Exactly solvable pieces for the spin-3/2 Heisenberg model on the stacked square-kagome lattice, J = (1, 1, 1, 3/4)

Spins 3/2 sit on the infinite stacked square-kagome lattice (identical layers directly above each other). Its 3D cell has six sites (A1, A2, B1 to B4), and B2(0,1,0) is B2 shifted by (0,1,0) cells. Each cell's 18 bonds form four symmetry classes:
class 1, J₁ = 1: A1–B1, A1–B2(0,1,0), A1–B3, A1–B4(0,1,0), A2–B1(−1,0,0), A2–B2(−1,0,0), A2–B3, A2–B4 (in a layer, making sheets)
class 2, J₂ = 1: B1–B2, B1–B3, B2–B4, B3–B4 (in a layer, making squares)
class 3, J₃ = 1: A1–A1(0,0,1), A2–A2(0,0,1) (between layers, making chains)
class 4, J₄ = 3/4: B1–B1(0,0,1), B2–B2(0,0,1), B3–B3(0,0,1), B4–B4(0,0,1) (between layers, making chains)
H = Σ J Sᵢ·Sⱼ counts each bond once, with ħ = 1. Bound the ground-state energy per site, e.

Decimal bounds are rounded outwards (lower ones down, upper ones up). Gaps and percentages come from the printed numbers.

Let cₖ be the mean of ⟨S·S⟩ over class k. The classes have 4/3, 2/3, 1/3 and 2/3 bonds per site, so e = (4/3)c₁ + (2/3)c₂ + (1/3)c₃ + (1/2)c₄. An operator inequality on a small piece, averaged over its symmetry copies, constrains c₁, c₂, c₃ and c₄ in any state. Minimizing e under such constraints gives a lower bound. A piece's sites are numbered as listed, and a sum of spins shares its letter with its quantum number.

Single bonds allow −15/4 ≤ c₁, c₂, c₃, c₄ ≤ 9/4, so e ≥ −85/8, with the optimum c = (−15/4, −15/4, −15/4, −15/4).

Stars.
(a) On the four-arm star {B1, A1, B2, B3, A2(1,0,0)}, K = S₂+S₃+S₄+S₅ and T = S₁+K give S₁·K = (1/2)T(T+1) − (1/2)K(K+1) − 15/8, with minimum −21/2 at (K, T) = (6, 9/2) (next −9 at (5, 7/2), then −15/2 at (4, 5/2)). Its bonds 1–2, 1–5 (class 1) and 1–3, 1–4 (class 2) give 2c₁ + 2c₂ ≥ −21/2, which the last optimum's −15 violates.
(b) On the six-arm star {A1, B1, B3, A1(0,0,1), A1(0,0,−1), B2(0,1,0), B4(0,1,0)}, K = S₂+…+S₇ and T = S₁+K give S₁·K = (1/2)T(T+1) − (1/2)K(K+1) − 15/8, with minimum −15 at (K, T) = (9, 15/2) (next −27/2 at (8, 13/2), then −12 at (7, 11/2)). Its bonds 1–2, 1–3, 1–6, 1–7 (class 1) and 1–4, 1–5 (class 3) give 4c₁ + 2c₃ ≥ −15, which the last optimum's −45/2 violates.
(c) The six-arm star {B1, A1, B2, B3, A2(1,0,0), B1(0,0,1), B1(0,0,−1)} has the levels of (b). Its bonds 1–2, 1–5 (class 1), 1–3, 1–4 (class 2) and 1–6, 1–7 (class 4) give 2c₁ + 2c₂ + 2c₄ ≥ −15, which the last optimum's −45/2 violates.
By (a), (b) and (c), e = (1/12)(2c₁ + 2c₂) + (1/6)(4c₁ + 2c₃) + (1/4)(2c₁ + 2c₂ + 2c₄) ≥ −7/8 − 5/2 − 15/4 = −57/8, now at c = (−9/4, −3, −3, −9/4).

Simplices.
(d) On the triangle {A1, B1, B3}, T = S₁+S₂+S₃ gives S₁·S₂ + S₁·S₃ + S₂·S₃ = (1/2)T(T+1) − 45/8, with minimum −21/4 at T = 1/2 (next −15/4 at 3/2, then −5/4 at 5/2). Its bonds 1–2, 1–3 (class 1) and 2–3 (class 2) give 2c₁ + c₂ ≥ −21/4, which the last optimum's −15/2 violates.
The new optimum also rests on pieces of an earlier kind.
(e) On the two-arm star {A1, A1(0,0,1), A1(0,0,−1)}, K = S₂+S₃ and T = S₁+K give S₁·K = (1/2)T(T+1) − (1/2)K(K+1) − 15/8, with minimum −6 at (K, T) = (3, 3/2) (next −9/2 at (2, 1/2), then −7/2 at (3, 5/2)). Its two bonds of class 3 give 2c₃ ≥ −6, which the last optimum's −6 just meets.
(f) The two-arm star {B1, B1(0,0,1), B1(0,0,−1)} has the levels of (e). Its two bonds of class 4 give 2c₄ ≥ −6, which the last optimum's −9/2 satisfies.
By (e), (f) and (d), e = (1/6)(2c₃) + (1/4)(2c₄) + (2/3)(2c₁ + c₂) ≥ −1 − 3/2 − 7/2 = −6, now at c = (−9/4, −3/4, −3, −3).

Complete multipartite pieces gain nothing, as c = (−9/4, −3/4, −3, −3) still satisfies all 3 inequalities kept for these pieces, which aren't listed here.

Pieces with weighted inner bonds.
(g) On the 5-site piece {B1, B1(0,0,1), B1(0,0,−1), A1, B3}, K = S₄+S₅, L = S₂+S₃+K and T = S₁+L give 4S₁·L + 3S₄·S₅ = 2T(T+1) − 2L(L+1) + (3/2)K(K+1) − 75/4, with minimum −153/4 at (K, L, T) = (1, 4, 5/2) and (2, 5, 7/2) (next −141/4 at (0, 3, 3/2) and (3, 6, 9/2)). Its bonds 1–4, 4–5 (class 1), 1–5 (class 2) and 1–2, 1–3 (class 4), counted with their weights, give 7c₁ + 4c₂ + 8c₄ ≥ −153/4, which the last optimum's −171/4 violates.
(h) On the 7-site piece {A1, A1(0,0,1), A1(0,0,−1), B1, B3, B2(0,1,0), B4(0,1,0)}, K = S₄+S₅, L = S₆+S₇, M = S₂+S₃+K+L and T = S₁+M give 4S₁·M + 3S₆·S₇ + 3S₄·S₅ = 2T(T+1) − 2M(M+1) + (3/2)L(L+1) + (3/2)K(K+1) − 30, with minimum −105/2 at (K, L, M, T) = (1, 1, 5, 7/2), (1, 2, 6, 9/2) and (2, 2, 7, 11/2) (next −99/2), up to swapping like groups of sites. Its bonds 1–4, 1–5, 1–6, 1–7 (class 1), 4–5, 6–7 (class 2) and 1–2, 1–3 (class 3), counted with their weights, give 16c₁ + 6c₂ + 8c₃ ≥ −105/2, which the last optimum's −129/2 violates.
(i) The 7-site piece {B1, B1(0,0,1), B1(0,0,−1), A1, B3, B2, A2(1,0,0)} has the levels of (h). Its bonds 1–4, 1–7, 4–5, 6–7 (class 1), 1–5, 1–6 (class 2) and 1–2, 1–3 (class 4), counted with their weights, give 14c₁ + 8c₂ + 8c₄ ≥ −105/2, which the last optimum's −123/2 violates.
By (e), (g), (h) and (i), e = (1/22)(2c₃) + (1/264)(7c₁ + 4c₂ + 8c₄) + (1/33)(16c₁ + 6c₂ + 8c₃) + (31/528)(14c₁ + 8c₂ + 8c₄) ≥ −3/11 − 51/352 − 35/22 − 1085/352 = −56/11, now at c = (−57/44, −57/44, −3, −3).

Trial states give upper bounds.
Point the spins in a plane, with A1 at 0°, A2 at 0°, B1 at 120°, B2 at 240°, B3 at 240°, B4 at 120°, and turn them by 0°, 0° and 180° per cell along the three axes. Then c₁ = (9/4)cos 120°, c₂ = (9/4)cos 120°, c₃ = (9/4)cos 180° and c₄ = (9/4)cos 180°, so e ≤ −33/8 = −4.125.
Put B2 and B3 down and A1, A2, B1 and B4 up, reversing with each step along the third axis. Then 4 of 8, 4 of 4, 2 of 2 and 4 of 4 bonds are antiparallel, so c = (0, −9/4, −9/4, −9/4) and e ≤ −27/8 = −3.375.
On each antiparallel bond, with i up and j down, now apply exp(−2iθ SˣᵢSʸⱼ), and write s = sin θ, u = cos θ. These gates commute, and a partner of spin S shortens a site's mean spin by u^(2S). Summing 2S over a site's partners gives m = 12 (A1, A2, B1, B4) and 18 (B2, B3). With g = uᵐ⁻¹, a gated bond's ⟨S·S⟩ is multiplied by gᵢgⱼ + s(gᵢ + gⱼ), and any other's by u^(2S) for each partner that its ends don't share:
  c₁ = (9/8)u¹⁸ − (9/8)u²⁸ − (9/8)su¹¹ − (9/8)su¹⁷
  c₂ = −(9/4)u²⁸ − (9/4)su¹¹ − (9/4)su¹⁷
  c₃ = −(9/4)u²² − (9/2)su¹¹
  c₄ = −(9/8)u²² − (9/8)u³⁴ − (9/4)su¹¹ − (9/4)su¹⁷
At s = 0.09, c ≈ (−0.14964, −2.39047, −2.44473, −2.39107) and e ≤ −3.8036.

Each row keeps the pieces above it, except in the last column. Gaps run from the exact fractions above to the −33/8 of the coplanar state, relative to its magnitude.
pieces added | inequalities kept for these pieces (the strongest for each left side) | e ≥ | gap | e ≥ from these and single bonds
single bonds | 8 | −10.6250 | 158% | −10.6250
stars | 21 | −7.1250 | 73% | −7.1250
simplices | 1 | −6.0000 | 45% | −6.6250
complete multipartite pieces | 3 | −6.0000 | 45% | −9.0000
pieces with weighted inner bonds | 67 | −5.0910 | 23% | −5.0910
The last column also rests on:
  2c₁ + c₃ + c₄ ≥ −12, from equal weights on the square {A1, B1(0,0,1), B1, A1(0,0,1)} (opposite corners first)
  4c₂ ≥ −12, from equal weights on the square {B1, B4, B2, B3} (opposite corners first)
  2c₂ + 2c₄ ≥ −12, from equal weights on the square {B1, B2(0,0,1), B2, B1(0,0,1)} (opposite corners first)
  8c₁ + 3c₂ + 8c₃ ≥ −153/4, from weights 4 (1–2, 1–3, 1–4, 1–5) and 3 (4–5) on the 5-site piece {A1, A1(0,0,1), A1(0,0,−1), B1, B3}
  for simplices, e = (1/3)c₃ + (1/2)c₄ + (2/3)(2c₁ + c₂) ≥ −5/4 − 15/8 − 7/2 = −53/8
  for complete multipartite pieces, e = (2/3)c₁ + (1/3)(2c₁ + c₃ + c₄) + (1/8)(4c₂) + (1/12)(2c₂ + 2c₄) ≥ −5/2 − 4 − 3/2 − 1 = −9
  for pieces with weighted inner bonds, e = (1/44)(8c₁ + 3c₂ + 8c₃) + (1/264)(7c₁ + 4c₂ + 8c₄) + (5/264)(16c₁ + 6c₂ + 8c₃) + (31/528)(14c₁ + 8c₂ + 8c₄) ≥ −153/176 − 51/352 − 175/176 − 1085/352 = −56/11
Of the inequalities kept in all rows together, 79 aren't printed above, as no bound in the table needs them.

So −5.0910 ≤ e ≤ −4.1250. The coplanar state, with c = (−9/8, −9/8, −9/4, −9/4), leaves slack 3/2 in (e), 63/8 in (g), 39/4 in (h) and 39/4 in (i). Multiplied by 1/22, 1/264, 1/33 and 31/528, that is 7%, 3%, 31% and 59% of the gap of 85/88. With e ≤ −33/8, single bonds and the lettered inequalities force c₁ ≤ 0.657; −3.000 ≤ c₃ ≤ 1.500; −3.000 ≤ c₄ ≤ 0.250.

Varying J₂ alone also uses:
  2c₁ + 2c₄ ≥ −21/2, from equal weights on the four-arm star {B1, A1, A2(1,0,0), B1(0,0,1), B1(0,0,−1)}
  2c₂ + 2c₄ ≥ −21/2, from equal weights on the four-arm star {B1, B2, B3, B1(0,0,1), B1(0,0,−1)}
  8c₁ + 2c₂ ≥ −33/2, from weights 2 (1–2, 1–3, 1–4, 1–5) and 1 (2–3, 4–5) on the bow tie {A1, B1, B3, B2(0,1,0), B4(0,1,0)}
  7c₁ + 8c₂ + 4c₄ ≥ −153/4, from weights 4 (1–2, 1–3, 1–4, 1–5) and 3 (4–5) on the 5-site piece {B1, B2, B1(0,0,1), A1, B3}
  8c₁ + 2c₂ + 4c₃ ≥ −51/2, from weights 2 (1–2, 1–3, 1–4, 1–5, 1–6, 1–7) and 1 (4–5, 6–7) on the 7-site piece {A1, A1(0,0,1), A1(0,0,−1), B1, B3, B2(0,1,0), B4(0,1,0)}
  8c₁ + 6c₂ + 4c₃ ≥ −69/2, from weights 3 (4–5, 6–7) and 2 (1–2, 1–3, 1–4, 1–5, 1–6, 1–7) on the 7-site piece {A1, A1(0,0,1), A1(0,0,−1), B1, B3, B2(0,1,0), B4(0,1,0)}
The bound is then a broken line:
J₂ | optimal c | e ≥
0 to 5/16 | (−21/8, 9/4, −9/4, −21/8) | −89/16 + (3/2)J₂
5/16 to 1/2 | (−9/4, 3/4, −9/4, −3) | −21/4 + (1/2)J₂
1/2 to 23/28 | (−25/12, 1/12, −9/4, −3) | −181/36 + (1/18)J₂
23/28 to 53/56 | (−45/28, −3/4, −39/14, −3) | −32/7 − (1/2)J₂
53/56 to 129/128 | (−57/44, −57/44, −3, −3) | −93/22 − (19/22)J₂
129/128 to 3/2 | (−3/4, −11/4, −3, −5/2) | −13/4 − (11/6)J₂
3/2 to 2 | (−3/4, −3, −21/8, −9/4) | −3 − 2J₂